The third electron miniband of a nonpolar ZnO/MgZnO superlattice with six layers in 10.3 nm

At zero in-plane momentum, an electron's envelope u(z) has H = −(d/dz) p (d/dz) + V, with p = (38.1/m) meV nm² for a relative mass m. These model layers repeat without end:

layer | material | d (nm) | V (meV) | m
1 | Mg0.3Zn0.7O | 1 | 420 | 0.3
2 | ZnO | 2.5 | 0 | 0.24
3 | Mg0.3Zn0.7O | 1 | 420 | 0.3
4 | ZnO | 2.5 | 0 | 0.24
5 | Mg0.3Zn0.7O | 0.8 | 420 | 0.3
6 | ZnO | 2.5 | 0 | 0.24

Enclose miniband 3 for all Bloch vectors, in meV.

All bounds are rounded outwards (lower ones down, upper ones up). Widths, gaps and percentages come from the printed bounds.

A free (Neumann) cut lets u jump, so it can only lower the levels. A hard (Dirichlet) one forces u = 0, and can only raise them. Neither leaves any dependence on the Bloch vector. Cutting all six interfaces leaves boxes with levels V + p(jπ/d)², from j = 0 if free and j = 1 if hard. Here p ≈ 127.0, 158.75, 127.0, 158.75, 127.0, 158.75 and pπ²/d² ≈ 1253, 250.7, 1253, 250.7, 1958, 250.7. Rounded outwards, the free levels start 0, 0, 0, 250 and the hard ones 251, 251, 251, 1003.

Cutting through the middles of layers 1, 3 and 5 leaves three wells.

between layers | lowest free levels ≥ | lowest hard levels ≤
1 and 3 | 80.6, 320.3 | 129.0, 519.5
3 and 5 | 76.6, 316.4 | 134.2, 540.8
5 and 1 | 76.6, 316.4 | 134.2, 540.8

Sorted, these put miniband 3 in [80.6, 134.2] and miniband 4 above 316.4, which proves a gap between them.

Each level is certified by a count. A layer's solution with end values u and w gives ⟨H − E⟩ = a(u² + w²) − 2buw, where q = √(|E − V|/p), a = pq cot qd and b = pq/sin qd (hyperbolic if E < V). Adding these forms gives an exact Schur complement, a cyclic matrix in which neighbouring interfaces couple by −b (the last by +b if u is antiperiodic). So the levels below E number Σ ⌊qd/π⌋, over layers with E > V, plus that matrix's negative pivots (Wittrick–Williams).

By Floquet theory the bottom of miniband 3 is the third periodic level. At E = 117.2, with p and q unrounded in the later columns:

layer | E − V | q | qd | a | b
1 | −302.8 | 1.5441 | 1.544 | 214.83 | 87.74
2 | 117.2 | 0.8592 | 2.148 | −88.83 | 162.78
3 | −302.8 | 1.5441 | 1.544 | 214.83 | 87.74
4 | 117.2 | 0.8592 | 2.148 | −88.83 | 162.78
5 | −302.8 | 1.5441 | 1.235 | 232.32 | 124.56
6 | 117.2 | 0.8592 | 2.148 | −88.83 | 162.78

From the interface before layer 1, the diagonal is 126.00, 126.00, 126.00, 126.00, 143.49, 143.49 and the corner entry −162.78. These rounded entries have pivots 126, 64.9, −282, 153, −29.4, 2.7, of the same signs as the exact ones, so the count is 0 + 2 = 2 and the bottom is above 117.2.

The top of miniband 3 is the third antiperiodic level. At E = 132.6:

layer | E − V | q | qd | a | b
1 | −287.4 | 1.5043 | 1.504 | 210.89 | 89.30
2 | 132.6 | 0.9139 | 2.285 | −125.73 | 191.98
3 | −287.4 | 1.5043 | 1.504 | 210.89 | 89.30
4 | 132.6 | 0.9139 | 2.285 | −125.73 | 191.98
5 | −287.4 | 1.5043 | 1.203 | 228.88 | 126.04
6 | 132.6 | 0.9139 | 2.285 | −125.73 | 191.98

From the interface before layer 1, the diagonal is 85.16, 85.16, 85.16, 85.16, 103.15, 103.15 and the corner entry 191.98. These rounded entries have pivots 85.2, −8.5, 4431, 83.4, −339, −2.9, of the same signs as the exact ones, so the count is 0 + 3 = 3 and the top is below 132.6.

Bisecting on the same count gives the levels for each choice of cut:

cut at | bottom ≥ | top ≤ | excess over the last row's width | time
every interface | 0 | 251 | 1548% | –
every barrier | 80.6 | 134.2 | 252% | 0.4 s
middle of layer 1 only | 115.9 | 132.7 | 10% | 82 ms on average
middle of layer 2 only | 111 | 318 | 1259% | –
middle of layer 3 only | 115.9 | 132.7 | 10% | –
middle of layer 4 only | 115 | 318 | 1233% | –
middle of layer 5 only | 111.2 | 132.6 | 41% | –
middle of layer 6 only | 115 | 318 | 1233% | –
no cut | 117.29 | 132.52 | – | 41 ms

With no cut, the bottom is also at most 117.30 and the top at least 132.51, so the width lies in [15.21, 15.23]. Miniband 2 ends in [111.23, 111.24], so the gap below lies in [6.05, 6.07]. Miniband 4 starts in [317.76, 317.77], so the gap above lies in [185.24, 185.26].